Temple's inequality for a linear-plus-quadratic potential in three dimensions

(a) A particle in three dimensions has H = −∇² + V with V = r²/2 + r/2 (ħ²/2m = 1). E₀ is its lowest energy with angular momentum ℓ = 2. Enclose E₀ from the mean and variance of H in simple states, with a proved bound on the next level.
(b) As in (a), with V = r²/2 + 2r.

Bounds are rounded outwards (lower ones down, upper ones up), ρ is rounded down, and energy variances are rounded up. Gaps and percentages come from the rounded numbers as printed.

(a) Writing ψ = r²Yf(r), with Y a spherical harmonic, makes f a radial function in 7 dimensions, with ∇²f = f″ + 6f′/r and weight r⁶.

Let E₁ be the next level in this sector. The isotonic potential V₀ = 49r²/100 − 141/(100r²) has levels eₙ = (7/10)(4n + 32/5). Since
  r²(V − V₀ − 5/4) = r⁴/100 + r³/2 − 5r²/4 + 141/100 = (r − 5/3)²(r²/100 + 8r/15 + 1/2) + 5r/27 + 19/900 ≥ 0
min–max gives E₁ ≥ 182/25 + 5/4 = 853/100.

If E₁ ≥ ρ, then (H − E₀)(H − ρ) ≥ 0, so a state of mean energy η < ρ and variance σ² gives Temple's bounds η − σ²/(ρ − η) ≤ E₀ ≤ η. Take ρ = 17/2.

For f = φ = r^(5/2) e^(−3r), (H + 9)f = (r²/2 + r/2 + 33/r − 75/(4r²))φ. Averaging over the normalized φ², ⟨rⁿ⁺¹⟩/⟨rⁿ⟩ = (n + 12)/6, so ⟨1/r⁴⟩ = 9/55, ⟨1/r³⟩ = 12/55, ⟨1/r²⟩ = 18/55, ⟨1/r⟩ = 6/11, ⟨r⟩ = 2, ⟨r²⟩ = 13/3, ⟨r³⟩ = 91/9 and ⟨r⁴⟩ = 455/18. Then
  (f, (H + 9)f) = ⟨r²/2 + r/2 + 33/r − 75/(4r²)⟩ = 13/6 + 1 + 18 − 135/22 = 496/33
  ‖(H + 9)f‖² = ⟨r⁴/4 + r³/2 + r²/4 + 33r + 57/4 − 75/(4r) + 1089/r² − 2475/(2r³) + 5625/(16r⁴)⟩ = 455/72 + 91/18 + 13/12 + 66 + 57/4 − 225/22 + 1782/5 − 270 + 10125/176 = 597721/2640
so η = −9 + 496/33 = 199/33 and σ² = 597721/2640 − (496/33)² < 0.5. Thus E₀ ≥ 199/33 − 0.5/(17/2 − 199/33) = 31348/5379 > 5.827.

So 5.827 ≤ E₀ ≤ 6.031, a gap of 3.4% of the height above the bottom of the well. Numerically (uncertified) E₀ ≈ 5.9953. On the same scale the lower bound misses it by 2.8%, and the upper by 0.60%. By Eckart's inequality this state has a squared overlap of at least (ρ − η)/(ρ − E₀) ≥ (163/66)/(17/2 − 5.827) ≥ 0.923 with the true one.

(b) The isotonic potential V₀ = 49r²/100 − 369/(100r²) has levels eₙ = (7/10)(4n + 26/5). Since
  r²(V − V₀ − 23/5) = r⁴/100 + 2r³ − 23r²/5 + 369/100 = (r − 3/2)²(r²/100 + 203r/100 + 281/200) + (47/800)(r − 3)² + 3r²/800 ≥ 0
min–max gives E₁ ≥ 161/25 + 23/5 = 276/25.

Take ρ = 11.

For f = φ = r² e^(−3r), (H + 9)f = (r²/2 + 2r + 30/r − 14/r²)φ. Averaging over the normalized φ², ⟨rⁿ⁺¹⟩/⟨rⁿ⟩ = (n + 11)/6, so ⟨1/r⁴⟩ = 9/35, ⟨1/r³⟩ = 3/10, ⟨1/r²⟩ = 2/5, ⟨1/r⟩ = 3/5, ⟨r⟩ = 11/6, ⟨r²⟩ = 11/3, ⟨r³⟩ = 143/18 and ⟨r⁴⟩ = 1001/54. Then
  (f, (H + 9)f) = ⟨r²/2 + 2r + 30/r − 14/r²⟩ = 11/6 + 11/3 + 18 − 28/5 = 179/10
  ‖(H + 9)f‖² = ⟨r⁴/4 + 2r³ + 4r² + 30r + 106 − 56/r + 900/r² − 840/r³ + 196/r⁴⟩ = 1001/216 + 143/9 + 44/3 + 55 + 106 − 168/5 + 360 − 252 + 252/5 = 346669/1080
so η = −9 + 179/10 = 89/10 and σ² = 346669/1080 − (179/10)² = 3131/5400. Thus E₀ ≥ 89/10 − (3131/5400)/(11 − 89/10) = 19559/2268 > 8.623.

So 8.623 ≤ E₀ ≤ 8.900, a gap of 3.1% of the height above the bottom of the well. Numerically (uncertified) E₀ ≈ 8.8568. On the same scale the lower bound misses it by 2.6%, and the upper by 0.49%. By Eckart's inequality this state has a squared overlap of at least (ρ − η)/(ρ − E₀) ≥ (21/10)/(11 − 8.623) ≥ 0.88 with the true one.